An electron in a layer with a magnetic field: hypervirial bounds

In effective atomic units, H = −½ d²/dz² + 0.00125z² acts in the 1D continuum region 0 < z < 10, with ψ = 0 on both walls. A magnetic field B = 0.05 lies in the plane of the walls, and the momentum along them centres its parabola at z = 0. Use moments of the density to locate E, the second level, and its force on the wall at z = R = 10, meaning −∂E/∂R at fixed potential.

Bounds, including intermediate ones, are rounded outwards (lower ones down, upper ones up). Gaps come from the printed numbers.

With z = 10x and e = 200E, u = ψ obeys −u″ + Qu = eu, where Q = 25x². Let ∫u² dx = 1 and w = u′(1)². For g(0) = 0, the commutator with g∂ + ∂g gives ⟨Dg⟩ = g(1)w, where Dg = ½g‴ + 2(e − Q)g′ − Q′g. So
  g = x: w = 2e − 100⟨x²⟩
  g = x²: w = 4e⟨x⟩ − 150⟨x³⟩
  g = x³: w = 6e⟨x²⟩ + 3 − 200⟨x⁴⟩
  g = x⁴: w = 8e⟨x³⟩ + 12⟨x⟩ − 250⟨x⁵⟩
  g = x⁵: w = 10e⟨x⁴⟩ + 30⟨x²⟩ − 300⟨x⁶⟩
  g = x⁶: w = 12e⟨x⁵⟩ + 60⟨x³⟩ − 350⟨x⁷⟩
  g = x⁷: w = 14e⟨x⁶⟩ + 105⟨x⁴⟩ − 400⟨x⁸⟩
  g = x⁸: w = 16e⟨x⁷⟩ + 168⟨x⁵⟩ − 450⟨x⁹⟩
If Dg > 0 inside and g(1) ≤ 0, the two sides have opposite signs, so no level has that e. Dg is linear in e, so checking two energies excludes all between. The windows below are placed knowing the levels, from local-energy bounds.

g = −3x − 58x² + 169x³ + 573x⁴ − 2606x⁵ + 3646x⁶ − 2243x⁷ + 522x⁸ has g(1) = 0 and
  Dg = e(−6 − 232x + 1014x² + 4584x³ − 26060x⁴ + 43752x⁵ − 31402x⁶ + 8352x⁷) + 507 + 6876x − 77880x² + 227460x³ − 269315x⁴ − 55554x⁵ + 781800x⁶ − 1276100x⁷ + 897200x⁸ − 234900x⁹.
At e = 21 that is 381 + 2004x − 56586x² + 323724x³ − 816575x⁴ + 863238x⁵ + 122358x⁶ − 1100708x⁷ + 897200x⁸ − 234900x⁹, which stays above 0.31 on 0 < x < 1, coming closest near x = 0.48.
At e = 32 that is 315 − 548x − 45432x² + 374148x³ − 1103235x⁴ + 1344510x⁵ − 223064x⁶ − 1008836x⁷ + 897200x⁸ − 234900x⁹, which stays above 0.21 on 0 < x < 1, coming closest near x = 0.75.
This excludes 21 ≤ e ≤ 32.

g = 2x − 28x² − 42x³ + 837x⁴ − 2463x⁵ + 3158x⁶ − 1914x⁷ + 450x⁸ has g(1) = 0 and
  Dg = e(4 − 112x − 252x² + 6696x³ − 24630x⁴ + 37896x⁵ − 26796x⁶ + 7200x⁷) − 126 + 10044x − 74090x² + 193680x³ − 192570x⁴ − 133650x⁵ + 738900x⁶ − 1105300x⁷ + 765600x⁸ − 202500x⁹.
At e = 34 that is 10 + 6236x − 82658x² + 421344x³ − 1029990x⁴ + 1154814x⁵ − 172164x⁶ − 860500x⁷ + 765600x⁸ − 202500x⁹, which stays above 2.2 on 0 < x < 1, coming closest near x = 0.90.
At e = 38 that is 26 + 5788x − 83666x² + 448128x³ − 1128510x⁴ + 1306398x⁵ − 279348x⁶ − 831700x⁷ + 765600x⁸ − 202500x⁹, which stays above 1.7 on 0 < x < 1, coming closest near x = 0.66.
This excludes 34 ≤ e ≤ 38.

Local-energy bounds show that the second level is the only one between e = 38 and 72, with the next Δ ≈ 49.5 higher. For each degree of g, linear programs extend chains of excluded windows inwards from those two values until the steps become small, each aimed part of the way to the known level and checked exactly. On what is left, any g with g(1) = 1 puts w between the extremes of Dg.
degree | new windows | e ≥ | e ≤ | gap/Δ | w ≥ | w ≤ | seconds
4 | 0 | 38 | 72 | 0.69 | – | – | 0.04
6 | 0 | 38 | 72 | 0.69 | – | – | 0.06
8 | 1 | 38 | 72 | 0.69 | – | – | 0.09
10 | 5 | 45 | 72 | 0.55 | – | – | 0.2
12 | 12 | 47.27 | 48.16 | 0.018 | 61.4 | 63.2 | 0.5
14 | 12 | 47.607 | 47.693 | 0.0017 | 62.14 | 62.32 | 0.6
16 | 12 | 47.6409 | 47.6484 | 1.5e-4 | 62.211 | 62.226 | 0.7
The best of these give 0.238204 ≤ E ≤ 0.238242, and the force w/(2R³) = w/2000 lies between 0.0311055 and 0.0311130.

The eigenfunction has e ≈ 47.64, ⟨x⟩ ≈ 0.5123 and ⟨x²⟩ ≈ 0.3307 (uncertified), so the first relation reads w ≈ 95.28 − 33.07 ≈ 62.2.